Temple's bound for an excited level of H₈⁷⁺ as a square prism

Nuclei 1–4 (charge 1) are at height z = 0.6, 1.05 from the z axis, at azimuths 0°, 90°, 180° and 270°; nuclei 5–8 (charge 1) are at height z = −0.6, 1.05 from the z axis, at azimuths 0°, 90°, 180° and 270°. They are held fixed. An electron in ℝ³, at distances r₁, …, r₈ from them, has H = −½Δ − 1/r₁ − … − 1/r₈ in atomic units. We enclose the lowest level E that transforms like z under D₄h, about the centroid, from a trial function's mean ⟨H⟩ and variance σ².

Bounds are rounded outwards (lower ones down, upper ones up), and gaps come from the printed numbers. Each basis's ⟨H⟩ and Eckart's numerator are rounded up, and ρ and Eckart's denominator down.

The point group D₄h makes all 8 sites equivalent. The distances, which the sums use unrounded, are
site | to 1 | to 2 | to 3 | to 4 | to 5 | to 6 | to 7 | to 8 | others' charge/distance, summed
1 | 0 | 1.48 | 2.1 | 1.48 | 1.2 | 1.91 | 2.42 | 1.91 | 4.12

All trial functions below have E's symmetry. If ρ is at most the next level of that symmetry, then ⟨(H−E)(H−ρ)⟩ ≥ 0, so E ≥ ⟨H⟩ − σ²/(ρ − ⟨H⟩) once ⟨H⟩ < ρ. Birman–Schwinger with N Sturmian shells on each of the 8 sites and a bounded tail certifies these floors under the first three such levels:
N | lowest | second | third | time
2 | −5.59 | −4.25 | −3.98 | 10 ms
4 | −4.14 | −2.34 | −2.14 | 9 ms
6 | −4.08 | −2.22 | −1.92 | 10 ms
8 | −4.07 | −2.22 | −1.90 | 30 ms
12 | −4.06 | −2.21 | −1.90 | 0.1 s
19 | −4.056 | −2.207 | −1.894 | 3.8 s
So take ρ = −2.21.

As a first trial function u, add up
3e^(−0.3rᵢ²) + 10e^(−1.5rᵢ²) + 2e^(−10rᵢ²) for i = 1–4, and its negative for i = 5–8.
With T = −½Δ and V = T − H, normalized u has ⟨T⟩ = 1.45, ⟨V⟩ = 5.34, ‖Tu‖² = 4.569, 2⟨Tu,Vu⟩ = 20.151 and ⟨V²⟩ = 31.611. So ⟨H⟩ is in [−3.89, −3.88] and σ² = ‖Hu‖² − ⟨H⟩² ≈ 4.569 − 20.151 + 31.611 − 15.116, from unrounded integrals, is at most 0.914, which gives E ≥ −3.89 − 0.914/1.67 ≥ −4.44.

Now give each site Gaussians with exponents 0.03×2.5ʲ, j = 0–32 for s, 0–16 for p, 0–7 for d and 2–5 for f, and keep their combinations of that symmetry; the interval integrals take 12 s. Temple uses the Ritz vector, and Lehmann's bound is Temple's maximized over the basis, which grows in j or in angular momentum, whichever gives the smaller σ². The split is the percentage of σ² within 0.06 of a site, from 0.06 to 0.6, and beyond 0.6 (uncertified).
basis | size | ⟨H⟩ | σ² ≤ | split | Temple | Lehmann | its gap/(−E)
s, j≤4 | 5 | −3.925 | 1.04 | 28/45/27 | −4.54 | −4.22 | 7.3%
s, j≤7 | 8 | −3.950 | 0.637 | 44/20/36 | −4.32 | −4.15 | 4.9%
sp, j≤7 | 24 | −4.0503 | 0.327 | 79/15/6 | −4.228 | −4.105 | 1.3%
sp, j≤11 | 36 | −4.0510 | 0.0809 | 68/7/25 | −4.095 | −4.072 | 0.52%
sp, j≤16 | 51 | −4.05106 | 0.0318 | 20/16/64 | −4.0684 | −4.0579 | 0.17%
spd, j≤16 | 75 | −4.05484 | 0.00600 | 91/3/6 | −4.0581 | −4.0575 | 0.066%
spd, j≤21 | 80 | −4.054848 | 0.00116 | 56/15/29 | −4.05548 | −4.05530 | 0.011%
spdf, j≤21 | 96 | −4.054872 | 0.000593 | 95/2/3 | −4.05520 | −4.05518 | 0.0076%
spdf, j≤26 | 101 | −4.0548724 | 8.86×10⁻⁵ | 66/13/21 | −4.054921 | −4.054916 | 0.0011%
spdf, j≤32 | 107 | −4.0548724 | 3.64×10⁻⁵ | 16/32/52 | −4.054893 | −4.054888 | 0.00038%
In the last row Temple's bound is 3.64×10⁻⁵/1.84 ≈ 2.0×10⁻⁵ under ⟨H⟩, and beats the Sturmian floor −4.056.

Raising the top exponent from 6.8×10⁶ to 6.7×10⁸ divides σ² by 6.7 and lifts Temple's bound by 0.00028, while the unrounded ⟨H⟩ moves by less than 10⁻⁹. In the row sp, j≤16, Lehmann's vector cuts Temple's error, measured from −4.0548724, 4.5-fold although only 82% of it is the wanted state; 18% is the last row's second Ritz state, at −2.21.

Leaving out some of the 107 functions moves the two unrounded bounds as follows:
left out | ⟨H⟩ rises by | Lehmann falls by
j>11 | 2.8×10⁻⁶ | 0.012
exponents up to 0.075 | 1.5×10⁻⁷ | 8.3×10⁻⁷
p | 0.0012 | 0.0052
d | 0.0011 | 0.00089
f | 2.4×10⁻⁵ | 0.00013

The second level's floor from N = 2, −4.25, is under E itself and can't serve as ρ. With ρ = −2.34 from N = 4, Temple's last gap would be 2.1×10⁻⁵ in place of 2.0×10⁻⁵. Lehmann's method with two levels under ρ = −1.9 gives E ≥ −4.054886. Its floor for the second level of this symmetry, with the second Ritz value, puts that level in [−2.20656, −2.20636], which is [1.84831, 1.84853] above E. By Eckart's inequality, at most (⟨H⟩ − E)/(ρ − E) ≤ 1.4×10⁻⁵/1.84 ≤ 7.7×10⁻⁶ of the last Ritz vector's squared norm lies outside the true state. Altogether −4.054886 ≤ E ≤ −4.0548724.